Two unequal rooms joined by two doors

The hard box 0 < x < 21, 0 < y < 10 has a thin hard wall at x = 12, open for 0 < y < 2 and 3 < y < 4. Bound the lowest levels of the continuum −∇².

Bounds, including those on the lowest level's shift, are rounded outwards (lower ones down, upper ones up). Gaps, percentages and the shift come from the printed numbers.

Without the wall, the first levels are 541π²/44100 = 0.1211 and 841π²/44100 = 0.1882. With the doors shut, the first is 61π²/3600 = 0.16723496. At energy E, the mode sin qy with q = mπ/10 has κ = √(q² − E), and with unit value at the wall and zero at both ends, its slope drops there by D = κ(coth 12κ + coth 9κ).

Weinstein's method lowers the levels by relaxing ψ = 0 on the wall to the single condition ∫gψ dy = 0. Take g = 6 on (2, 2.25), 4 on (2.25, 2.75), 8 on (2.75, 3), 12 on (4, 4.25) and 3 on (4.25, 10), so that G = ∫g sin qy dy = [6 cos(2q) − 2 cos(9q/4) + 4 cos(11q/4) − 8 cos(3q) + 12 cos(4q) − 9 cos(17q/4) − 3 cos(10q)]/q. At E = 0.165:

m | κ | D | G | G²/D ≤
1 | 0.257496i | −5.220 | 18.577 | −66.11
2 | 0.47936 | 0.9589 | −2.071 | 4.48
3 | 0.8504 | 1.701 | 2.680 | 4.23
4 | 1.189 | 2.378 | −3.872 | 6.31
5 | 1.5174 | 3.035 | 0.638 | 0.14
6 | 1.8407 | 3.681 | −3.441 | 3.22
7 | 2.1613 | 4.323 | −1.717 | 0.69
8 | 2.480 | 4.960 | −3.552 | 2.55
9 | 2.798 | 5.596 | 2.444 | 1.07
10 | 3.115 | 6.230 | 3.945 | 2.50

The later terms add at most 13.05, for a total of at most −27.87. A negative total means that the constraint removes the one level below E, so λ₁ ≥ 0.165. From above, let ψ solve −∇²ψ = Eψ in each room. Across the doors it is piecewise linear, with 0 at the ends and 3 at 1, 4 at 1.5 and 6 at 3.5. Its transform is F = [sin(q) + 10 sin(3q/2) − 8 sin(2q) − 12 sin(3q) + 24 sin(7q/2) − 12 sin(4q)]/q². At E = 0.167:

m | κ | D | F | F²D ≤
1 | 0.26135026i | −48.75 | 4.1533 | −840.9
2 | 0.47727 | 0.9547 | 5.116 | 25.0
3 | 0.8493 | 1.699 | 3.004 | 15.4
4 | 1.1883 | 2.377 | 0.887 | 1.9
5 | 1.5167 | 3.033 | 1.257 | 4.8
6 | 1.840 | 3.680 | 3.321 | 40.6
7 | 2.161 | 4.322 | 4.093 | 72.5
8 | 2.480 | 4.960 | 1.910 | 18.1
9 | 2.7977 | 5.595 | −1.6374 | 15.1
10 | 3.115 | 6.230 | −3.445 | 74.0

The later terms add at most 192.7, for a total of at most −380.8. This has the sign of ∫|∇ψ|² − Eψ², so λ₁ ≤ 0.167. With several functions of each kind the sums become matrices, whose negative eigenvalues count the levels. The first row below starts afresh, with a constant g on each piece of wall and a single hat function in each door, and later rows subdivide these, most finely near the wall's tips.

functions g, ψ | λ₁ | λ₂ | λ₃ | λ₄ | λ₁'s gap/shift | time
2, 2 | 0.1653 to 0.1669 | 0.2162 to 0.2197 | 0.3640 to 0.3713 | 0.4577 to 0.4627 | 278% | 0.1 s
8, 6 | 0.16651 to 0.16673 | 0.2188 to 0.2194 | 0.3698 to 0.3708 | 0.4616 to 0.4624 | 38% | 0.1 s
16, 13 | 0.166633 to 0.166676 | 0.2191 to 0.2193 | 0.3703 to 0.3705 | 0.4621 to 0.4623 | 7.5% | 0.2 s
34, 30 | 0.1666563 to 0.1666603 | 0.2191 to 0.2192 | 0.3704 to 0.3705 | 0.4622 to 0.4623 | 0.70% | 0.4 s

The shift of λ₁ from the shut room is 0.0005746 to 0.0005787, and the table divides by the first. That is 1.2% of what removing the wall would give, with 30% of it open.